Anticommuting sets for nine Pauli strings on four qubits

Each site has a spin ½ with Pauli matrices X, Y, Z, and a string is a product of these. Enclose the lowest eigenvalue E₀ of
  (a) H = −Y₁ − X₂ + Z₂X₃ + X₂X₄ + Z₃Y₄ − Z₁Y₂X₃ + Y₁Z₂Z₄ − Z₁Y₂Z₄ − X₁Y₂Y₄
  (b) H = −Y₁ − 2X₂ + 3Z₂X₃ + 3X₂X₄ − 2Z₃Y₄ + 2Z₁Y₂X₃ + Y₁Z₂Z₄ + Z₁Y₂Z₄ + 3X₁Y₂Y₄

Bounds are rounded outwards (lower ones down, upper ones up). Percentages come from the rounded numbers as printed.

(a) Giving each term its own lowest eigenvalue, E₀ ≥ −9. These terms anticommute:
  Y₁ with Z₁Y₂X₃, Z₁Y₂Z₄, X₁Y₂Y₄
  X₂ with Z₂X₃, Z₁Y₂X₃, Y₁Z₂Z₄, Z₁Y₂Z₄, X₁Y₂Y₄
  Z₂X₃ with X₂X₄, Z₃Y₄, Z₁Y₂X₃, Z₁Y₂Z₄, X₁Y₂Y₄
  X₂X₄ with Z₃Y₄, Z₁Y₂X₃
  Z₃Y₄ with Z₁Y₂X₃, Y₁Z₂Z₄, Z₁Y₂Z₄
  Z₁Y₂X₃ with X₁Y₂Y₄
  Y₁Z₂Z₄ with X₁Y₂Y₄
A sum Σ aP of mutually anticommuting strings squares to Σ a², so it is at least −√(Σ a²). Splitting the terms into such groups,
  −Y₁ − Z₁Y₂Z₄ ≥ −√(1 + 1) = −√2
  −X₂ + Y₁Z₂Z₄ − X₁Y₂Y₄ ≥ −√(1 + 1 + 1) = −√3
  Z₂X₃ − Z₁Y₂X₃ + X₂X₄ + Z₃Y₄ ≥ −√(1 + 1 + 1 + 1) = −2
and E₀ ≥ −2 − √2 − √3 ≥ −5.1463.

Putting a = ⟨P⟩ gives Σ⟨P⟩² ≤ 1 on any such set. These inequalities can be added with weights, even where the sets overlap. The weighted sets
  3 × {Y₁, Z₁Y₂Z₄}
  1 × {X₂, Z₂X₃, Z₁Y₂Z₄}
  1 × {Y₁, Z₁Y₂X₃, X₁Y₂Y₄}
  4 × {X₂, Y₁Z₂Z₄, X₁Y₂Y₄}
  5 × {Z₂X₃, X₂X₄, Z₃Y₄, Z₁Y₂X₃}
add up to 4⟨Y₁⟩² + 5⟨X₂⟩² + 6⟨Z₂X₃⟩² + 5⟨X₂X₄⟩² + 5⟨Z₃Y₄⟩² + 6⟨Z₁Y₂X₃⟩² + 4⟨Y₁Z₂Z₄⟩² + 4⟨Z₁Y₂Z₄⟩² + 5⟨X₁Y₂Y₄⟩² ≤ 14. By Cauchy–Schwarz, with each squared coupling divided by its coefficient in that sum,
  ⟨H⟩² ≤ 14·(1/4 + 1/5 + 1/6 + 1/5 + 1/5 + 1/6 + 1/4 + 1/4 + 1/5) = 791/30,
so E₀ ≥ −5.1349.

For an upper bound, take these blocks side by side (unnormalized, with Z = 1 on ↑):
  (1 − 3i)|↑↑↑⟩ + (−2 + i)|↑↑↓⟩ + 7|↑↓↑⟩ + i|↑↓↓⟩ − 3|↓↑↑⟩ + (1 − 2i)|↓↑↓⟩ + (−2 + 7i)|↓↓↑⟩ + |↓↓↓⟩ on sites 1, 2 and 4, with ⟨Y₁⟩ = 12/19, ⟨X₂⟩ = 30/133, ⟨Z₂⟩ = −75/133, ⟨Y₄⟩ = 2/133, ⟨Z₁Y₂⟩ = 4/7, ⟨X₂X₄⟩ = −72/133, ⟨X₁Y₂Y₄⟩ = 34/133, ⟨Y₁Z₂Z₄⟩ = −124/133, ⟨Z₁Y₂Z₄⟩ = 92/133
  |↑⟩ + |↓⟩ on site 3, with ⟨X₃⟩ = 1, ⟨Z₃⟩ = 0
A term's mean is the product of its parts' means in the blocks. This gives ⟨H⟩ = −12/19 − 30/133 − 75/133 − 72/133 − 4/7 − 124/133 − 92/133 − 34/133 = −587/133 ≤ −4.4135.

Hence −5.1349 ≤ E₀ ≤ −4.4135, a gap of 16% of the trial energy's depth below the spectrum's mean (at 0). Numerically (uncertified) E₀ ≈ −4.8087, so the upper bound has 55% of the slack. In the numerical ground state the sets have Σ⟨P⟩² ≈ 0.83, 0.78, 0.86, 0.99, 0.96. Equality in the bound would need, among other things, ⟨X₁Y₂Y₄⟩ ≈ 0.55, ⟨Z₁Y₂Z₄⟩ ≈ 0.68 and ⟨X₂X₄⟩ ≈ −0.55, where that state has 0.26, 0.54 and −0.45.

(b) Term by term, E₀ ≥ −18. Grouping the terms,
  −Y₁ + Z₁Y₂Z₄ ≥ −√(1 + 1) = −√2
  −2X₂ + Y₁Z₂Z₄ + 3X₁Y₂Y₄ ≥ −√(4 + 1 + 9) = −√14
  3Z₂X₃ + 2Z₁Y₂X₃ + 3X₂X₄ − 2Z₃Y₄ ≥ −√(9 + 4 + 9 + 4) = −√26
and E₀ ≥ −√2 − √14 − √26 ≥ −10.2549.

The weighted sets
  2 × {X₂, Z₂X₃, Z₁Y₂Z₄}
  2 × {Y₁, Z₁Y₂X₃, X₁Y₂Y₄}
  1 × {X₂, Z₂X₃, Z₁Y₂X₃, X₁Y₂Y₄}
  3 × {X₂, Y₁Z₂Z₄, X₁Y₂Y₄}
  6 × {Z₂X₃, X₂X₄, Z₃Y₄, Z₁Y₂X₃}
add up to 2⟨Y₁⟩² + 6⟨X₂⟩² + 9⟨Z₂X₃⟩² + 6⟨X₂X₄⟩² + 6⟨Z₃Y₄⟩² + 9⟨Z₁Y₂X₃⟩² + 3⟨Y₁Z₂Z₄⟩² + 2⟨Z₁Y₂Z₄⟩² + 6⟨X₁Y₂Y₄⟩² ≤ 14. By Cauchy–Schwarz,
  ⟨H⟩² ≤ 14·(1/2 + 4/6 + 9/9 + 9/6 + 4/6 + 4/9 + 1/3 + 1/2 + 9/6) = 896/9,
so E₀ ≥ −8√14/3 ≥ −9.9778.

For an upper bound, take these blocks side by side:
  (2 + i)|↑↑↑⟩ + (−3 + i)|↑↑↓⟩ + (4 − 4i)|↑↓↑⟩ + (−1 − i)|↑↓↓⟩ + (1 − 2i)|↓↑↑⟩ + (−3 + i)|↓↑↓⟩ + 6|↓↓↑⟩ + (−1 + 2i)|↓↓↓⟩ on sites 1, 2 and 4, with ⟨Y₁⟩ = 32/105, ⟨X₂⟩ = 34/105, ⟨Z₂⟩ = −3/7, ⟨Y₄⟩ = 8/105, ⟨Z₁Y₂⟩ = −2/7, ⟨X₂X₄⟩ = −4/5, ⟨X₁Y₂Y₄⟩ = −2/3, ⟨Y₁Z₂Z₄⟩ = −64/105, ⟨Z₁Y₂Z₄⟩ = −22/35
  |↑⟩ + |↓⟩ on site 3, with ⟨X₃⟩ = 1, ⟨Z₃⟩ = 0
This gives ⟨H⟩ = −32/105 − 2·(34/105) + 3·(−3/7) + 3·(−4/5) + 2·(−2/7) − 64/105 − 22/35 + 3·(−2/3) = −887/105 ≤ −8.4476.

Hence −9.9778 ≤ E₀ ≤ −8.4476, a gap of 18% of the trial energy's depth below the spectrum's mean (at 0). Numerically E₀ ≈ −9.1102, so the lower bound has 57% of the slack. In the ground state the sets have Σ⟨P⟩² ≈ 0.54, 0.77, 0.85, 0.97, 0.96. Equality in the bound would need, among other things, ⟨X₁Y₂Y₄⟩ ≈ −0.70, ⟨Z₁Y₂Z₄⟩ ≈ −0.70 and ⟨X₂X₄⟩ ≈ −0.70, where that state has −0.55, −0.35 and −0.63.